Relaxation rate of a birth–death process with inflow

A count n = 0, 1, 2, … rises by one at rate b(n) = 12 (inflow) and falls by one at rate d(n) = 2n + 4n²/(n² + 1) (decay + sigmoidal predation). Bound the generator's gap Δ, with no cut-off on n.

Bounds are rounded outwards (lower ones down, upper ones up), and the constant B in Hardy's inequality is rounded up. Percentages come from the printed bounds.

For any observable f, the differences f(n+1) − f(n) decay under a tridiagonal matrix whose row n is −d(n), a(n) = b(n) + d(n+1), −b(n+1). Constants drop out, so its lowest level is Δ. A positive trial vector with successive ratios v(n) gives Chen's Barta-type bound Δ ≥ inf κ(n), κ = a(n) − d(n)/v(n−1) − b(n+1)v(n).
With v = 1, κ = (2n⁴ + 4n³ + 6n² + 12n + 8)/[(n² + 1)(n² + 2n + 2)], and runs 4, 3.2, 2.4, 184/85, 2.08, 2.05, …. Its infimum is the limit n → ∞, so Δ ≥ 2.

From π(n+1)/π(n) = b(n)/d(n+1), the equilibrium π runs 0.0266, 0.0799, 0.1332, 0.1665, 0.1698, 0.1472, 0.1111, 0.0744, 0.0448, 0.0245, 0.0123, 0.0057, 0.0024, …, with median 4. Hardy's inequality gives Δ ≥ 1/(4B), where B is the largest product of a tail's probability and the resistance Σ1/(πb) between it and the median. From the unrounded π, the largest on each side are 0.2398 × 1.126 for n ≤ 2 and 0.1656 × 1.807 for n ≥ 7. So Δ ≥ 1/(4 × 0.3) ≥ 0.833.

To force κ ≥ x, take p(n) = b(n+1)v(n) from the pivots p(n) = a(n) − x − b(n)d(n)/p(n−1). Long values of b, d and a are shown to five digits, but used unrounded:
n | b | d | a | p at x = 2.21, rounded down | at 2.22, up
0 | 12 | 0 | 16 | 13.79 | 13.78
1 | 12 | 4 | 19.2 | 13.509 | 13.497
2 | 12 | 7.2 | 21.6 | 12.994 | 12.979
3 | 12 | 9.6 | 404/17 | 12.689 | 12.669
4 | 12 | 200/17 | 336/13 | 12.51 | 12.483
5 | 12 | 180/13 | 1032/37 | 12.4 | 12.362
6 | 12 | 588/37 | 29.92 | 12.33 | 12.274
7 | 12 | 17.92 | 2076/65 | 12.288 | 12.199
8 | 12 | 1296/65 | 1392/41 | 12.27 | 12.119
9 | 12 | 900/41 | 3632/101 | 12.282 | 12.005
10 | 12 | 2420/101 | 2316/61 | 12.346 | 11.797
11 | 12 | 1584/61 | 5796/145 | 12.522 | 11.339
12 | 12 | 4056/145 | 3568/85 | 12.96 | 10.154
13 | 12 | 2548/85 | 8664/197 | 14.013 | 6.3335
14 | 12 | 6300/197 | 5196/113 | 16.386 | −16.829
15 | 12 | 3840/113 | 47.984 | – | –
As p(14) ≥ (4/3)b(15), continue with v = 4/3. Then κ(15 + j) − 2.21 ≥ (50j⁵ + 3529j⁴ + 98748j³ + 1366047j² + 9311818j + 24903878)/[100(j² + 32j + 257)(j² + 30j + 226)] ≥ 0, so Δ ≥ 2.21. The pivot −16.829 shows that a finite block has a level at or below 2.22, so Δ ≤ 2.22.

The same two tests, with x optimized:
pivots kept | tail v | Δ ≥ | Δ ≤ | width over the best upper bound | seconds
3 | 51/50 | 2.07 | 7.47 | 244% | 0.2
6 | 21/20 | 2.159 | 3.65 | 67% | 0.1
9 | 51/50 | 2.199 | 2.55 | 16% | 0.2
11 | 51/50 | 2.2121 | 2.32 | 4.9% | 0.2
14 | 51/50 | 2.21322 | 2.224 | 0.49% | 0.2
17 | 51/50 | 2.21338 | 2.21393 | 0.025% | 0.2
20 | 51/50 | 2.21339 | 2.21342 | 0.0014% | 0.2

So 2.21339 ≤ Δ ≤ 2.21342, a width of 0.0014% of the upper bound. Hardy reaches 38% of that bound, and v = 1 reaches 90%. The test function n has ⟨b⟩/Var n ≈ 12.0/5.38, about 1.01 times that bound (uncertified).